Casimir bounds for Cr₁₀ as a 10-site fragment of the honeycomb lattice

All 10 sites are Cr³⁺ (s = 3/2). H = Σ J Sᵢ·Sⱼ over 10 bonds (model values, cm⁻¹):
J = 6 on 1–2, 2–4, 3–4, 4–5, 5–6, 5–7, 6–8, 7–9, 8–10, 9–10
Bound E₀, the lowest of its 1,048,576 energies, by splitting H into solvable pieces.

Bounds are rounded outwards (lower ones down, upper ones up). Gaps, the slack and its shares come from the printed numbers.

If H is a sum of pieces, E₀ is at least the sum of their lowest eigenvalues. S(A) sums the spins on the sites A, so S(A)² = Σ s(s+1) + 2Σ Sᵢ·Sⱼ. Two such spins of sizes a and b, coupled to c (written a ⊗ b → c), have S(A)·S(B) = [c(c+1) − a(a+1) − b(b+1)]/2. Images are under (6 7)(8 9).

Minimizing each bond, E₀ ≥ −10×6×(3/2)×(3/2 + 1) = −225. That would need S₄·S(2,3,5) = −3×3.75 = −11.25, below its minimum −8.25.

A star is a site with some of its neighbours. A linear program shares the couplings among stars:
  6 S₅·S(4,6,7) ≥ −6×(3/2)×(9/2 + 1) = −49.5
  6 S₂·S(1,4) ≥ −6×(3/2)×(3 + 1) = −36
  6 S₈·S(6,10) ≥ −6×(3/2)×(3 + 1) = −36; likewise S₉·S(7,10)
  6 S₃·S₄ ≥ −6×(3/2)×(3/2 + 1) = −22.5
So E₀ ≥ −49.5 − 36 − 2×36 − 22.5 = −180.

Any state's mean energy bounds E₀ from above. A collinear state with 2, 3, 5, 8, 9 down satisfies every bond and gives −10×13.5 = −135. In a coupled state Sᵢ acts as gᵢS(A) (projection theorem), with g = 1 at first. Joining A to B adds the energy K times the product S(A)·S(B), where K = Σ J gᵢgⱼ over the bonds between them:
  Align S(1,4) to 3: g = 1/2.
  Align S(3,5) to 3: g = 1/2.
  Align S(7,10) to 3: g = 1/2.
  S(7,10) with S₉, 3 ⊗ 3/2 → 3/2: product (3.75 − 12 − 3.75)/2 = −6, K = 2×6×(1/2) = 6, energy −36; g scales by (12 − 6)/3.75 = 8/5 and −3/5.
  S₆ with S(7,9,10), 3/2 ⊗ 3/2 → 3: product (12 − 3.75 − 3.75)/2 = 2.25, K = 0, energy 0; g scales by 1/2 and 1/2.
  S(1,4) with S₂, 3 ⊗ 3/2 → 3/2: product (3.75 − 12 − 3.75)/2 = −6, K = 2×6×(1/2) = 6, energy −36; g scales by (12 − 6)/3.75 = 8/5 and −3/5.
  S(6,7,9,10) with S₈, 3 ⊗ 3/2 → 3/2: product (3.75 − 12 − 3.75)/2 = −6, K = 6×(1/2) + 6×(2/5) = 5.4, energy −32.4; g scales by (12 − 6)/3.75 = 8/5 and −3/5.
  S(1,2,4) with S(6…10), 3/2 ⊗ 3/2 → 3: product (12 − 3.75 − 3.75)/2 = 2.25, K = 0, energy 0; g scales by 1/2 and 1/2.
  S(1,2,4,6…10) with S(3,5), 3 ⊗ 3 → 0: product (0 − 12 − 12)/2 = −12, K = 3×6×(2/5)×(1/2) + 6×(8/25)×(1/2) = 4.56, energy −54.72.
So E₀ ≤ −2×36 − 32.4 − 54.72 = −159.12, with S = 0.

method | certified E₀ | relative gap to −168.54
10 bonds | ≥ −225.00 | 33%
+ 14 stars | ≥ −180.00 | 6.8%
+ mixtures of S(A)², S(B)², S(A)·S(B) (1 s) | ≥ −180.00 | 6.8%
SDP, ⟨O†O⟩ ≥ 0 for O linear in the spins (31 moments, <0.1 s) | ≥ −225.01 | 34%
SDP, O quadratic (632 moments, 0.5 s) | ≥ −169.40 | 0.51%
collinear | ≤ −135.00 | 20%
coupled | ≤ −159.12 | 5.6%
matrix-product state (48 multiplets kept, S = 0, 0.5 s) | ≤ −168.54 | 0

Uncertified ⟨Sᵢ·Sⱼ⟩, averaged over images, in the matrix-product state (coupled state in brackets): −3.31 (−3.00) on 1–2, −2.44 (−3.00) on 2–4, −3.04 (−2.40) on 3–4, −2.32 (−2.40) on 4–5, −2.71 (−2.16) on 5–6, −2.91 (−3.00) on 6–8, −2.87 (−2.70) on 8–10. The last split's slack, −168.54 + 180 = 11.46, divides among its pieces by how far their means in that state (from unrounded correlations) exceed their minima:
piece | mean | minimum | share with images
6 S₃·S₄ | −18.26 | −22.5 | 37%
6 S₅·S(4,6,7) | −46.4 | −49.5 | 27%
6 S₈·S(6,10) | −34.68 | −36 | 23%
6 S₂·S(1,4) | −34.5 | −36 | 13%